Inner projections for two particles in a three-dimensional trap, with Rydberg-dressed repulsion

Two particles in ℝ³ have H = ½(p₁² + p₂² + r₁² + r₂²) + V in oscillator units, with V = 500/(1 + r⁶) at distance r. E is the lowest level with relative angular momentum 1 (as for polarized fermions) and an unexcited centre of mass.

Bounds are rounded outwards (lower ones down, upper ones up). Gaps come from the printed numbers.

Write the state as f(r) times the free r exp(−r²/4). On f, H = 4 + K + V, and means ⟨…⟩ have the weight r⁴ exp(−r²/2). Here Krᵏ = k rᵏ − k(k + 3) rᵏ⁻², so Kr² = −10 + 2r² and Kr³ = −18r + 3r³. Its levels are 0, 2, 4, … ⟨Krᵏ⟩ = 0 and ⟨r⟩ = μ = (8/3)√(2/π) ≈ 2.127692 give ⟨r²⟩ = 5, ⟨r³⟩ = 6μ, ⟨r⁴⟩ = 35, ⟨r⁵⟩ = 48μ, ⟨r⁶⟩ = 315, ⟨r⁷⟩ = 480μ, ⟨r⁸⟩ = 3465, ⟨r⁹⟩ = 5760μ, ⟨r¹⁰⟩ = 45045, ⟨r¹¹⟩ = 80640μ and ⟨r¹²⟩ = 675675.

Schwarz's inequality gives V ≥ |g⟩⟨g|/⟨g²/V⟩ for any g. Choosing g = (K − ε)f makes this weaker repulsion solvable: it lifts as many of K's levels above ε as the quadratic form G = ⟨fg⟩ + ⟨g²/V⟩ has negative directions. Try f = 1, with Kf = 0 and 1/V = (1 + r⁶)/500:
⟨(1 + r⁶)f²⟩ = ⟨1 + r⁶⟩ = 1 + 315 = 316.
So G = (79/125)ε² − ε, negative from 0 to 1.582. Hence E − 4 ≥ 1.582.

At ε = 1.95, one level must be lifted:
f = 1 − 0.34r² − 0.062r³
g = 1.45 + 1.116r − 0.017r² − 0.0651r³
⟨fg⟩ ≈ ⟨1.45 + 1.116r − 0.51r² − 0.53444r³ − 0.063412r⁴ + 0.023188r⁵ + 0.0040362r⁶⟩ ≈ −4.1281
⟨g²/V⟩ ≈ ⟨0.004205 + 0.0064728r + 0.002392312r² − 0.000453468r³ − 0.0002900284r⁴ + 4.426800×10⁻⁶r⁵ + 0.004213476r⁶ + 0.0064728r⁷ + 0.002392312r⁸ − 0.000453468r⁹ − 0.0002900284r¹⁰ + 4.426800×10⁻⁶r¹¹ + 8.476020×10⁻⁶r¹²⟩ ≈ 4.1064.
G ≈ −0.0217 < 0, so E − 4 ≥ 1.95. Bazley's projection on 1, 2, 4, 8 and 16 of K's eigenfunctions gives 1.582, 1.898, 1.980, 2.0535 and 2.05555.

Building f from the first n of 1, r², r³, …, with Rayleigh–Ritz in the same, encloses E − 4. Gaps are relative to V's shift of this level, about 2.06.
n | lower | upper | gap | time
2 | 1.89 | 2.88 | 48% | 8 ms
3 | 1.95 | 2.09 | 6.8% | 10 ms
4 | 2.030 | 2.072 | 2.0% | 10 ms
6 | 2.0498 | 2.0580 | 0.40% | 20 ms
8 | 2.0549 | 2.0568 | 0.092% | 30 ms
12 | 2.05591 | 2.05609 | 0.0087% | 70 ms
16 | 2.056013 | 2.056037 | 0.0012% | 0.12 s
24 | 2.05603152 | 2.05603227 | 3.6×10⁻⁵% | 0.29 s
So 6.05603152 ≤ E ≤ 6.05603227.